Is there a bond in the 6gπ state of OH⁸⁺?

An electron in ℝ³ has H = −½Δ − 8/r_A − 1/r_B in atomic units, with A and B fixed R apart. In ξ = (r_A+r_B)/R and η = (r_B−r_A)/R, the level that becomes 6g in the united atom, 6gπ, has axial angular momentum m = 1, one node in ξ and 3 nodes in η. With its energy E(R), does W = E + 8/R have a well, or dip under its limit at infinite R?

Bounds are rounded outwards (lower ones down, upper ones up), with distances after "good to" rounded up. The percentage and the limit on t come from the printed numbers, and are rounded down.

3pπ, 4dπ, 5fπ and 6gπ never cross, so at large R they end at −32/9 (n = 3 on A), −2 (n = 4 on A), −32/25 (n = 5 on A) and −8/9 (n = 6 on A), 6gπ with parabolic numbers n₁ = 1, n₂ = 3. There W ≈ −8/9 + 7/R − 9/(4R²) + 99/(32R³) (uncertified), which repels at long range through the charges 1 and 7 of the fragments.

With E = −2p²/R², 2r_Ar_B(H−E) is the sum of X = −∂(ξ²−1)∂ + 1/(ξ²−1) + p²(ξ²−1) − 9Rξ on ξ > 1 and Y = −∂(1−η²)∂ + 1/(1−η²) + p²(1−η²) − 7Rη on |η| < 1. X's second eigenvalue α and Y's fourth β grow with p and cancel at the level, so 6gπ lies above a trial energy exactly when α + β > 0 there. On Laguerre and Legendre series, X and Y are diagonal plus a sum of squares. Dropping the squares beyond a cut gives exact floors under α and β, and zeroing the coefficients beyond it gives ceilings. At R = 6, cuts at N Laguerre and L Legendre terms give:
N | L | W ≥ | W ≤ | above −8/9?
3 | 5 | −0.80 | 0.49 | yes
3 | 7 | 0.00 | 0.33 | yes
3 | 9 | 0.19 | 0.27 | yes
4 | 11 | 0.24 | 0.26 | yes

By the virial theorem the product RE falls as R grows, with slope −⟨−½Δ⟩. So a floor under E at R keeps W ≥ −8/9 inwards as far as (RE + 8)/(−8/9). From R = 60:
E(60) ≥ −0.907, so RW ≥ 60×(−0.907) + 8 = −46.42, good to 52.3.
E(52.3) ≥ −0.909, so RW ≥ 52.3×(−0.909) + 8 = −39.5407, good to 44.5.
E(44.5) ≥ −0.913, so RW ≥ 44.5×(−0.913) + 8 = −32.6285, good to 36.8.
E(36.8) ≥ −0.918, so RW ≥ 36.8×(−0.918) + 8 = −25.7824, good to 29.1.
E(29.1) ≥ −0.926, so RW ≥ 29.1×(−0.926) + 8 = −18.9466, good to 21.4.
E(21.4) ≥ −0.941, so RW ≥ 21.4×(−0.941) + 8 = −12.1374, good to 13.7.
E(13.7) ≥ −0.972, so RW ≥ 13.7×(−0.972) + 8 = −5.3164, good to 6.
E(6) ≥ −1.09, so RW ≥ 6×(−1.09) + 8 = 1.46, which isn't negative.
These 8 steps (0.1 s) prove W ≥ −8/9 for all R ≤ 60. They exclude neither a well above −8/9 nor one beyond 60. The 7/R alone would allow steps of 7/(8/9) ≈ 7.88; the first is 7.7, and the shortest but the last 7.7.

At R = 6, E ≤ −1.083 lies at least 0.194 under −8/9, which is at least 14.5% of the repulsion 8/6. Multiplying both charges by t and dividing R by t multiplies E by t² and the repulsion by t³, so 6gπ would dip under its limit for t < 0.145.